2 particles with the screened vortex repulsion K₀(2r) in a periodic 2D cell

2 identical classical particles lie in a periodic cell of area 2, which is a 1 : 2 rectangle. They and their images interact by v(r) = K₀(2r). Enclose e₀, the least value of the energy per particle e.

Bounds, including those on the frustration, are rounded outwards (lower ones down, upper ones up). Gaps come from the printed bounds.

The edges are 1, 2, and the wave exp(2πik·x) with indices (n₁ n₂) has k² = q/4, where q = 4n₁² + n₂². Take Ewald's split v = s + w with s = ∫ exp(−τr²) exp(−1/τ) dτ/(2τ) over τ > π, and let a hat denote the Fourier transform. Then e = b + ½ Σ s(r) + ½ Σ m ŵ(k). The first sum is over a particle's partners and images, averaged over particles, and the second over k ≠ 0, with m = |Σ exp(2πik·x)|²/4. The constant is b = [ŵ(0) − w(0)]/2 = 0.355734874. Both sums are nonnegative, and a particle's own images give 0.00420, so e₀ ≥ 0.3599.

A Bravais lattice fits if its reciprocal basis has integer indices with determinant ±2. The best found are:
basis | q | first three r (partners) | ½ Σ s | ½ Σ m ŵ | e, at most
(0 2) (1 1) | 4, 5 | 1 (2), 1.118 (4), 1.803 (4) | 0.00736468 | 0.00792102 | 0.37102058
(1 0) (0 2) | 4, 4 | 1 (4), 1.414 (4), 2 (4) | 0.00860 | 0.00929 | 0.37363
(0 1) (2 0) | 1, 16 | 0.5 (2), 1 (2), 1.5 (2) | 0.1345 | 0.1548 | 0.646
None of 303 numerical descents beats the first.

Following Delsarte and Yudin, move a function g(x) = Σ g_k cos(2πk·x)/2 from the first sum to the second. Both stay nonnegative if g lies below s summed over images and g_k ≥ −ŵ(k), and the bound rises by [g₀ − g(0)]/2. Linear programs find g, and Taylor bounds on boxes prove the inequality. Gaps are relative to the 0.0153 between b and the upper bound. Unused waves have g_k = 0, so their ½ Σ m ŵ is dropped, which is listed for the best trial on the same scale. The relaxed (dual) optimum can give an unused wave an impossible m ≤ −0.002, and the first with k² < 5.5 is named.
q up to | waves | lower bound | gap | dropped | violated | seconds
1 | 2 | 0.36309 | 52% | 52% | – | 0.04
4 | 6 | 0.36763 | 22% | 22% | – | 0.04
8 | 14 | 0.37101782 | 0.018% | under 0.1% | – | 0.04 (second of two passes)
13 | 20 | 0.37102036 | 0.0014% | under 0.1% | – | 0.05
So 0.37102036 ≤ e₀ ≤ 0.37102058. The smallest gaps also reflect the solver's tolerance, which tightens from row to row.

The waves of the best certificate, with m averaged over those related by symmetry (uncertified; 0 means zero within the solvers' tolerance):
indices | number | q | k | ŵ | ŵ + g_k | m, relaxed | m, trial
(0 1) | 2 | 1 | 0.500 | 0.150 | 0.00189 | 0 | 0
(0 2) | 2 | 4 | 1.000 | 0.00454 | 0 | 1 | 1
(1 0) | 2 | 4 | 1.000 | 0.00454 | 9.8×10⁻⁵ | 0 | 0
(1 1) | 4 | 5 | 1.118 | 0.00169 | 0 | 1 | 1
(1 2) | 4 | 8 | 1.414 | 0.000103 | 4.7×10⁻⁵ | 0 | 0
(0 3) | 2 | 9 | 1.500 | 4.19×10⁻⁵ | 0.00031 | 0 | 0
(1 3) | 4 | 13 | 1.803 | 1.27×10⁻⁶ | 0 | 1 | 1

The infinite triangular crystal has e = 0.36993833. This cell provably frustrates it, by between 0.00108 and 0.00109 per particle.